A particle in an octomino with one partition

A B C
D E ·
F G H

A to H are unit squares. A wall of zero thickness stands between D and F. Bound the lowest eigenvalue λ of the continuum −∇² in the lettered region, with ψ = 0 on its walls. Which shared edges matter most to the lower bound?

Bounds are rounded outwards (lower ones down, upper ones up). Gaps, losses and percentages come from the printed bounds.

Enlarging the region lowers λ, so the enclosing 3×3 box gives λ ≥ π²(1/9 + 1/9) ≥ 2.193. Rounding it into a disc of the same area 8 also lowers it (Faber–Krahn), so λ ≥ 2.4048²π/8 ≥ 2.271. Along a wall-to-wall chord of length ℓ, the kinetic energy is at least π²/ℓ² per unit probability. Summed over the axis-parallel chords through a point, 1/ℓ² is 1/9 + 1/9 = 2/9 in B and G; 1/9 + 1/4 = 13/36 in A and E; 1/4 + 1/4 = 1/2 in D; 1/9 + 1 = 10/9 in C, F and H. So λ ≥ 2π²/9 ≥ 2.193.

The inscribed 2×2 rectangle ABDE gives λ ≤ π²/2 ≤ 4.935. A better trial state mixes the normalized ground states of three rectangles, each extended by zero: u₁ on ABDE (2×2, level 4.935), u₂ on ABC (3×1, level 10.97) and u₃ on BEG (1×3, level 10.97). Where they overlap, (∫uᵢuⱼ, ∫∇uᵢ·∇uⱼ) is (0.486, 1.74) for u₁u₂ and u₁u₃; (0.256, 0.563) for u₂u₃. These are rounded to the safe side, and ψ = 10u₁ + u₂ + u₃ has ∫ψ² ≥ 121.952 and ∫|∇ψ|² ≤ 586.166, so λ ≤ 4.807.

Hersch's method gives each shared edge its own number p, and adds p∫ψ² over that edge to the energy on one side and −p∫ψ² on the other, which changes nothing in total. Each square then separates into intervals with these Robin coefficients at their ends (∞ at walls), and λ is at least the lowest square's level. The table gives each interval's two coefficients and its ground state, with rounded constants and coordinates measured within the square, and adds up the exact levels, each rounded down.

square | x ends: ground state | y ends: ground state | level ≥
A | (∞, −0.1): sin(1.50x) | (−0.3, ∞): sin(1.35(1−y)) | 2.26 + 1.82 = 4.08
B | (0.1, 2.4): sin(1.19(1−x) + 0.46) | (0.1, ∞): sin(1.63(1−y)) | 1.42 + 2.66 = 4.08
C | (−2.4, ∞): sinh(2.36(1−x)) | (∞, ∞): sin(πy) | −5.56 + 9.86 = 4.30
D | (∞, −0.6): sin(1.05x) | (∞, 0.3): sin(1.74y) | 1.10 + 3.03 = 4.13
E | (0.6, ∞): sin(1.88(1−x)) | (0.7, −0.1): cos(0.663y − 0.81) | 3.53 + 0.43 = 3.96
F | (∞, −2.4): sinh(2.36x) | (∞, ∞): sin(πy) | −5.56 + 9.86 = 4.30
G | (2.4, 2.4): cos(1.84x − 0.92) | (∞, −0.7): sin(0.921y) | 3.36 + 0.84 = 4.20
H | (−2.4, ∞): sinh(2.36(1−x)) | (∞, ∞): sin(πy) | −5.56 + 9.86 = 4.30

Hence λ ≥ 3.96, set by E. Subdividing tightens this. Each row below uses the optimal p on its grid for the lower bound, and Rayleigh–Ritz with piecewise biquadratic functions for the upper one. Graded parts grow as 1:3:5:… from both ends.

parts per side | numbers p | functions | lower | upper | gap/upper | time
1 | 8 | 17 | 4.07 | 4.54 | 10% | 8 ms
2 equal | 48 | 97 | 4.20 | 4.47 | 6.0% | 20 ms
4 equal | 224 | 449 | 4.30 | 4.44 | 3.2% | 30 ms
8 equal | 960 | 1921 | 4.360 | 4.425 | 1.5% | 0.1 s
8 graded | 960 | 1921 | 4.388 | 4.417 | 0.66% | 0.1 s
16 graded | 3968 | 7937 | 4.4060 | 4.4146 | 0.19% | 0.5 s

The certificate's 3.96 closes 79% of the gap between Faber–Krahn's 2.271 and the upper bound 4.4146.

The undivided squares give 4.076 with optimal p. Here one edge at a time is held at p = 0, a plain Neumann cut, and the others are re-optimized.

edge | size of its best p | λ ≥ | loss
B–C | 2.45 | 3.694 | 0.382
D–E | 0.64 | 3.719 | 0.357
F–G or G–H | 2.45 | 3.832 | 0.244
E–G | 0.77 | 3.846 | 0.230
A–D | 0.32 | 4.025 | 0.051
B–E | 0.10 | 4.068 | 0.008
A–B | 0.09 | 4.073 | 0.003